A ladder of bounds on the lowest ¹A₁, ³B₂ and ¹B₂ levels of Be₃¹⁰⁺ (isosceles triangle with apex angle 90°, R = 0.8 bohr)

Two electrons move in the continuum around fixed nuclei: Be(1) and Be(3) are each a distance R from Be(2), at an angle of 90°, where R = 0.8. In atomic units Ĥ = h₁ + h₂ + 1/r₁₂, with h = −∇²/2 − 4/r_Be(1) − 4/r_Be(2) − 4/r_Be(3). Energies omit the nuclear repulsion, 2·16/0.8 + 16/1.1314 ≈ 54.142. The point group is C2v, with Be(1) at (0, 0.57, −0.19), Be(2) at (0, 0, 0.38) and Be(3) at (0, −0.57, −0.19). In each of the sectors ¹A₁ (totally symmetric), ³B₂ (transforming like y) and ¹B₂, the levels are E₀ ≤ E₁ ≤ …, with each multiplet counted once. Enclose E₀.

Bounds are rounded outwards (lower ones and ρ down, upper ones up). Percentage gaps come from the printed numbers.

The simplest bound unites the centres. With the hydrogen-like g_A = −∇²/2 − 12/r_A, h = (1/3)g_Be(1) + (1/3)g_Be(2) + (1/3)g_Be(3), so dropping the repulsion and filling each g's shells gives at least −144 for singlets (1s²) and −90 for triplets (1s 2s). The states of h below −3.61 are counted by the eigenvalues above 1 of its Birman–Schwinger kernel. Expanding that in 1950 Sturmians, with a bound on the rest, shows that eigenvalue number 29 is at most 0.964, so there are only 28: 12×a₁ + 7×b₂ + 6×b₁ + 3×a₂. Gaussian orbitals |i⟩ approximate those, and 2×b₁ + 4×a₁ + 3×b₂ + a₂ more allow for correlation. Bounds on their residuals prove h ≥ Σ eᵢ|i⟩⟨i| − 3.61(1 − P), where P projects on all 38. These are the main ones used below, with their radius about the centre of charge, their mean inverse distance from each kind of centre (which shows where they sit) and their e:

orbital | √⟨r²⟩ | ⟨1/r_Be(1)⟩ | ⟨1/r_Be(2)⟩ | e
1a₁ | 0.530 | 1.76 | 3.04 | −19.138
1b₂ | 0.689 | 2.61 | 1.31 | −16.029
2a₁ | 0.660 | 2.02 | 2.69 | −14.923
2b₂ | 0.96 | 1.23 | 1.42 | −8.273
3b₂ | 1.4 | 1.02 | 0.82 | −6.737

¹A₁ has 16·17/2 (a₁⊗a₁) + 10·11/2 (b₂⊗b₂) + 8·9/2 (b₁⊗b₁) + 4·5/2 (a₂⊗a₂) = 237 configurations. ³B₂ has 16·10 (a₁⊗b₂) + 8·4 (b₁⊗a₂) = 192 configurations. ¹B₂ has 16·10 (a₁⊗b₂) + 8·4 (b₁⊗a₂) = 192 configurations. Without repulsion a configuration has its bare energy, the sum of its e. A state with an electron outside P is only known to lie above −19.138 − 3.61 = −22.748, a ceiling on every bound from these orbitals. Bazley's projection restores part of the repulsion: by Cauchy–Schwarz, 1/r₁₂ is at least the operator that is (Q r₁₂ Q)⁻¹ on a set Q of configurations and 0 elsewhere, so that replacement lowers every level.

Alone in Q, a configuration is lifted by 1/⟨r₁₂⟩, which is less than its true ⟨1/r₁₂⟩, while the others stay at their bare energies. The lowest few are:

sector | configuration | bare | ⟨r₁₂⟩ | bare + 1/⟨r₁₂⟩ | ⟨1/r₁₂⟩
¹A₁ | (1a₁)² | −19.138 − 19.138 = −38.276 | 0.6628 | −36.77 | 2.01
¹A₁ | 1a₁ 2a₁ | −19.138 − 14.923 = −34.061 | 0.6532 | −32.53 | 2.26
¹A₁ | (1b₂)² | −16.029 − 16.029 = −32.058 | 0.8434 | −30.87 | 1.83
¹A₁ | (2a₁)² | −14.923 − 14.923 = −29.846 | 0.8472 | −28.67 | 1.70
³B₂ | 1a₁ 1b₂ | −19.138 − 16.029 = −35.167 | 0.9659 | −34.13 | 1.16
³B₂ | 1b₂ 2a₁ | −16.029 − 14.923 = −30.952 | 1.048 | −30.00 | 1.07
³B₂ | 1a₁ 2b₂ | −19.138 − 8.273 = −27.411 | 1.003 | −26.41 | 1.18
³B₂ | 1a₁ 3b₂ | −19.138 − 6.737 = −25.875 | 1.430 | −25.18 | 0.826
¹B₂ | 1a₁ 1b₂ | −19.138 − 16.029 = −35.167 | 0.6825 | −33.70 | 1.94
¹B₂ | 1b₂ 2a₁ | −16.029 − 14.923 = −30.952 | 0.7075 | −29.54 | 2.05
¹B₂ | 1a₁ 2b₂ | −19.138 − 8.273 = −27.411 | 0.9685 | −26.38 | 1.38
¹B₂ | 1a₁ 3b₂ | −19.138 − 6.737 = −25.875 | 1.422 | −25.17 | 0.914

With Q made of all configurations of the lowest orbitals (34 s in all), each sector's first two levels are bounded as follows:

orbitals | size of Q in ¹A₁ | E₀ ≥ | E₁ ≥ | size of Q in ³B₂ | E₀ ≥ | E₁ ≥ | size of Q in ¹B₂ | E₀ ≥ | E₁ ≥
1 | 1 | −36.768 | −34.061 | 0 | −35.167 | −30.952 | 0 | −35.167 | −30.952
2 | 2 | −36.723 | −34.061 | 1 | −34.132 | −30.952 | 1 | −33.702 | −30.952
3 | 4 | −36.644 | −32.402 | 2 | −34.120 | −29.980 | 2 | −33.633 | −29.396
4 | 5 | −36.637 | −32.402 | 2 | −34.120 | −29.980 | 2 | −33.633 | −29.396
6 | 10 | −36.616 | −32.390 | 6 | −34.089 | −29.965 | 6 | −33.617 | −29.339
9 | 20 | −36.591 | −32.356 | 11 | −34.085 | −29.962 | 11 | −33.597 | −29.326
13 | 34 | −36.578 | −32.327 | 21 | −34.074 | −29.941 | 21 | −33.565 | −29.300
28 | 133 | −36.562 | −32.301 | 102 | −34.063 | −29.930 | 102 | −33.543 | −29.262
33 | 184 | −36.528 | −32.261 | 147 | −34.049 | −29.915 | 147 | −33.517 | −29.192
38 | 237 | −36.487 | −32.181 | 192 | −34.036 | −29.897 | 192 | −33.456 | −29.119

For a normalized ψ of K symmetrized correlated Gaussians, λ = ⟨Ĥ⟩ is an upper bound and r = (Ĥ − λ)ψ is the residual. If λ < ρ ≤ E₁, then (Ĥ − E₀)(Ĥ − ρ) ≥ 0, which gives Temple's E₀ ≥ λ − ‖r‖²/(ρ − λ). Even with half its kinetic energy, h is certified to stay above −29. So with T the electrons' kinetic energy and any s > 0, Ĥ + c ≥ (T + s)/2 for c = 58 + s/2. Dividing the product by Ĥ + c discounts the residual's short wavelengths, and gives the weighted bound E₀ ≥ λ − μ(ρ + c)/(ρ − λ) for a certified μ ≥ 2⟨r|(T + s)⁻¹|r⟩. Both norms are rounded up far enough to cover the rounding of λ.

¹A₁ has ρ = −32.19, s = 10 and c = 63:

K | λ | ‖r‖² | μ | Temple's bound | weighted bound | seconds
4 | −35.969 | 108 | 0.702 | −64.6 | −41.693 | 0.3
8 | −36.249 | 90.4 | 0.316 | −58.6 | −38.648 | 0.7
16 | −36.356 | 48.9 | 0.0764 | −48.1 | −36.922 | 1.5
32 | −36.3844 | 25.0 | 0.0123 | −42.35 | −36.4748 | 3.0
64 | −36.3889 | 9.63 | 0.00154 | −38.69 | −36.4002 | 7.8
128 | −36.38946 | 4.18 | 0.000160 | −37.385 | −36.39064 | 23
256 | −36.389511 | 1.61 | 1.90×10⁻⁵ | −36.773 | −36.389651 | 84

In the last row ρ − λ = 4.199511, so the weighted bound subtracts 1.90×10⁻⁵·30.81/4.199511 ≤ 0.000140.

³B₂ has ρ = −29.897, s = 10 and c = 63:

K | λ | ‖r‖² | μ | Temple's bound | weighted bound | seconds
4 | −33.569 | 127 | 0.824 | −68.2 | −40.998 | 0.3
8 | −33.909 | 91.5 | 0.221 | −56.8 | −35.733 | 0.6
16 | −33.989 | 49.2 | 0.0509 | −46.1 | −34.401 | 1.3
32 | −34.0088 | 22.5 | 0.00715 | −39.49 | −34.0664 | 3.1
64 | −34.01150 | 8.24 | 0.000752 | −36.02 | −34.01756 | 8.2
128 | −34.011770 | 3.90 | 8.09×10⁻⁵ | −34.960 | −34.012421 | 25
256 | −34.0117968 | 1.57 | 1.24×10⁻⁵ | −34.394 | −34.0118966 | 87

In the last row ρ − λ = 4.1147968, so the weighted bound subtracts 1.24×10⁻⁵·33.103/4.1147968 ≤ 0.0000998.

¹B₂ has ρ = −29.119, s = 10 and c = 63:

K | λ | ‖r‖² | μ | Temple's bound | weighted bound | seconds
4 | −32.932 | 139 | 0.848 | −69.4 | −40.468 | 0.4
8 | −33.251 | 93.6 | 0.225 | −56.0 | −35.096 | 0.8
16 | −33.331 | 54.2 | 0.0613 | −46.2 | −33.825 | 1.5
32 | −33.3551 | 23.1 | 0.00844 | −38.81 | −33.4227 | 2.9
64 | −33.35820 | 9.66 | 0.00108 | −35.64 | −33.36684 | 7.8
128 | −33.358590 | 4.00 | 0.000107 | −34.303 | −33.359446 | 24
256 | −33.358626 | 1.45 | 1.51×10⁻⁵ | −33.701 | −33.358747 | 83

In the last row ρ − λ = 4.239626, so the weighted bound subtracts 1.51×10⁻⁵·33.881/4.239626 ≤ 0.000121.

Here are the lower bounds together. In brackets is each one's gap to the best upper bound, relative to the ionization energy (the ion's ground energy, from a separate trial function, less this level's upper bound: −19.132 + 36.389 = 17.257 for ¹A₁, −19.132 + 34.011 = 14.879 for ³B₂, −19.132 + 33.358 = 14.226 for ¹B₂).

method | ¹A₁ | ³B₂ | ¹B₂
united centres | −144 (624%) | −90 (376%) | −144 (778%)
bare | −38.276 (11%) | −35.167 (7.8%) | −35.167 (13%)
Bazley, one configuration | −36.768 (2.2%) | −34.132 (0.81%) | −33.702 (2.4%)
Bazley, 38 orbitals | −36.487 (0.56%) | −34.036 (0.16%) | −33.456 (0.68%)
Temple | −36.773 (2.2%) | −34.394 (2.6%) | −33.701 (2.4%)
weighted | −36.389651 (0.00081%) | −34.0118966 (0.00067%) | −33.358747 (0.00085%)
E₀ ∈ | [−36.389651, −36.389511] | [−34.0118966, −34.0117968] | [−33.358747, −33.358626]

³B₂ − ¹A₁ is in [2.3776144, 2.3778542], and the first row whose bound on ³B₂ proves that order is "bare". ¹B₂ − ¹A₁ is in [3.030764, 3.031025], and the first row whose bound on ¹B₂ proves that order is "bare". Adding at least 54.142 for the centres puts ¹A₁ above 17.752, at least 33.752 above separated ground-state Be³⁺ + Be³⁺ + Be⁴⁺ (−8 − 8 = −16). Adding at least 54.142 for the centres puts ³B₂ above 20.130, at least 36.130 above separated ground-state Be³⁺ + Be³⁺ + Be⁴⁺. The lowest triplet is ³B₂, as the same methods give ³A₁ ≥ −32.827, ³B₁ ≥ −28.159 and ³A₂ ≥ −25.485. The last trial functions have these means, which are not bounds (Σ runs over the electrons, and equivalent centres are averaged):

state | kinetic energy | r₁₂ | 1/r₁₂ | Σ1/r_Be(1) | Σ1/r_Be(2)
¹A₁ | 13.456 | 0.738 | 1.747 | 3.663 | 5.572
³B₂ | 16.912 | 0.991 | 1.125 | 4.397 | 4.218
¹B₂ | 17.102 | 0.759 | 1.667 | 4.157 | 4.717